Ground-state bootstrap of a loop of three Josephson junctions

Superconducting islands 1 and 2 and the ground, 0, are joined by the junctions 1–0 (area 0.5), 1–2 and 2–0. A junction of the default area, 1, has capacitance C and Josephson energy 10, in units of e²/2C. A further capacitance C joins 1–2. H = 4nᵀc⁻¹n + V, where c is the capacitance matrix in units of C, nⱼ = −i ∂/∂φⱼ counts Cooper pairs, with no cut-off, and
  V = −5 cos φ₁ − 10 cos φ₂ − 10 cos(φ₁ − φ₂).
Bound the ground energy E₀ on both sides.

Bounds, including derived ones, are rounded outwards (lower ones down, upper ones up). Gaps and growth factors come from the printed numbers.

Here c = [2.5, −2; −2, 3], so the charging energy is (24n₁² + 32n₁n₂ + 20n₂²)/7. The ground state is invariant under (φ₁, φ₂) → (−φ₁, −φ₂). For an angle θ, write i[H, θ] = 2κm with [θ, m] = i, and V′ = i[m, V]. The stationarity of m sin tθ is the recursion 2κt⟨m cos tθ m⟩ = ⟨V′ sin tθ⟩ − ½κt³⟨cos tθ⟩. For instance, at t = 1:
  θ = φ₁: κ = 24/7, m = (3n₁ + 2n₂)/3, V′ = (15 sin φ₁ + 20 sin φ₂ + 10 sin(φ₁ − φ₂))/3
    ⟨m cos θ m⟩ = (105 − 72⟨cos φ₁⟩ + 70⟨cos φ₂⟩ − 105⟨cos 2φ₁⟩ − 140⟨cos(φ₁ + φ₂)⟩ + 140⟨cos(φ₁ − φ₂)⟩ − 70⟨cos(2φ₁ − φ₂)⟩)/288
  θ = φ₁ − φ₂: κ = 12/7, m = (2n₁ − n₂)/3, V′ = (10 sin φ₁ − 10 sin φ₂ + 30 sin(φ₁ − φ₂))/3
    ⟨m cos θ m⟩ = (105 + 35⟨cos φ₁⟩ + 35⟨cos φ₂⟩ − 18⟨cos(φ₁ − φ₂)⟩ − 35⟨cos(2φ₁ − φ₂)⟩ − 35⟨cos(φ₁ − 2φ₂)⟩ − 105⟨cos(2φ₁ − 2φ₂)⟩)/72
  θ = φ₂: κ = 20/7, m = 0.8n₁ + n₂, V′ = 4 sin φ₁ + 10 sin φ₂ − 2 sin(φ₁ − φ₂)
    ⟨m cos θ m⟩ = 0.875 + 0.175⟨cos φ₁⟩ − 0.25⟨cos φ₂⟩ − 0.35⟨cos(φ₁ + φ₂)⟩ + 0.35⟨cos(φ₁ − φ₂)⟩ − 0.875⟨cos 2φ₂⟩ − 0.175⟨cos(φ₁ − 2φ₂)⟩

For a real periodic F, H is the local energy ε = (H exp F)/exp F plus a positive form in the operators ∂ⱼ − ∂ⱼF. Take
  F = 0.5 cos φ₁ + 1.1 cos φ₂ + 1.5 cos(φ₁ − φ₂)
  ∂₁F = −0.5 sin φ₁ − 1.5 sin(φ₁ − φ₂)
  ∂₂F = −1.1 sin φ₂ + 1.5 sin(φ₁ − φ₂)
  ε = (−286 − 296 cos φ₁ − 540 cos φ₂ + 30 cos 2φ₁ + 88 cos(φ₁ + φ₂) − 608 cos(φ₁ − φ₂) + 121 cos 2φ₂ + 60 cos(2φ₁ − φ₂) + 66 cos(φ₁ − 2φ₂) + 135 cos(2φ₁ − 2φ₂))/70
A sum of squares proves ε ≥ −18.12, so E₀ ≥ −18.12. With more harmonics,
  F = 0.57 cos φ₁ + 1.37 cos φ₂ − 0.03 cos(φ₁ + φ₂) + 1.9 cos(φ₁ − φ₂) − 0.07 cos 2φ₂ − 0.11 cos(2φ₁ − 2φ₂)
  ε = (−224242 − 151262 cos φ₁ − 233720 cos φ₂ + 17738 cos 2φ₁ + 56392 cos(φ₁ + φ₂) − 274148 cos(φ₁ − φ₂) + 66985 cos 2φ₂ − 3420 cos(2φ₁ + φ₂) + 49348 cos(2φ₁ − φ₂) − 13782 cos(φ₁ + 2φ₂) + 63460 cos(φ₁ − 2φ₂) − 19180 cos 3φ₂ + 132 cos(3φ₁ − φ₂) + 171 cos(2φ₁ + 2φ₂) + 81900 cos(2φ₁ − 2φ₂) + 756 cos(φ₁ + 3φ₂) − 5452 cos(φ₁ − 3φ₂) + 980 cos 4φ₂ − 5016 cos(3φ₁ − 2φ₂) − 6028 cos(2φ₁ − 3φ₂) − 25080 cos(3φ₁ − 3φ₂) + 616 cos(2φ₁ − 4φ₂) + 1452 cos(4φ₁ − 4φ₂))/35000
Now ε ≥ −17.76, so E₀ ≥ −17.76.

At level L, an operator O combines products of up to L of V's exponentials, and of up to L − 1 with one nⱼ. Every state has ⟨O†O⟩ ≥ 0, and the ground state is stationary and has ⟨O†[H, O]⟩ ≥ 0 too. The least and greatest ⟨H⟩ that they allow bound E₀, by exactly checked semidefinite duals. The gap is from the lower bound to the best trial energy, relative to the zero-point energy, E₀ − min V ≈ 7.52.

L | operators | lower, from ⟨O†O⟩ alone | lower | upper | gap | seconds
1 | 9 | −18.00 | −17.93 | none | 0.060 | 0.07
2 | 33 | −17.500 | −17.4841 | −16.24 | 5.9×10⁻⁴ | 0.3
3 | 75 | −17.4820 | −17.47984 | −17.447 | 2.1×10⁻⁵ | 5

Trial states give E₀ ≤ −15.23 (a product state) and E₀ ≤ −17.47968 (all |nⱼ| ≤ 15). With constraints left out at level 2:

restriction | lower | distance from the best trial energy grows by
only multiples of one term's angle | −17.4849 | ×1.2
⟨O†[H, O]⟩ ≥ 0 only at level 1, stationarity kept | −17.499 | ×4.4
no new operator uses φ₁ | −17.4856 | ×1.3
no new operator uses φ₁ − φ₂ | −17.491 | ×2.6
no new operator uses φ₂ | −17.491 | ×2.6

The constraints bound other means too. The last two columns are uncertified.

mean of | certified at level 2, with ⟨H⟩ ≤ the trial energy | an optimum of ⟨O†O⟩ ≥ 0 at level 1 | product state
cos φ₁ | [0.7969, 0.7981] | 0.80 | 0.82
cos(φ₁ − φ₂) | [0.87145, 0.87210] | 0.87 | 0.71
cos φ₂ | [0.8355, 0.8366] | 0.84 | 0.86
n₁² | [0.9906, 0.9943] | 0.87 | 0.64
n₁n₂ | [−0.7456, −0.7425] | −0.66 | 0 within 10⁻⁴
n₂² | [1.2531, 1.2572] | 1.10 | 0.83

O = −0.1 sin φ₁ + 0.1 sin φ₂ − sin(φ₁ − φ₂) has zero mean, ⟨O[H, O]⟩ ≤ 1.614 and ⟨O²⟩ ≥ 0.25, so E₁ − E₀ ≤ 6.456 (diagonalization gives 6.240). With a flux phase of π/2 on junction 1–2 instead, level 2 and a trial state put E₀ in [−15.0673, −15.0635], higher by at least 2.41. With a flux phase of π on junction 1–2 instead, level 2 and a trial state put E₀ in [−10.4418, −10.4322], higher by at least 7.03. The harmonic approximation min V + ½Σω, with min V ≈ −25 and ω ≈ 6.76, 8.94, gives −17.15, which is provably too high.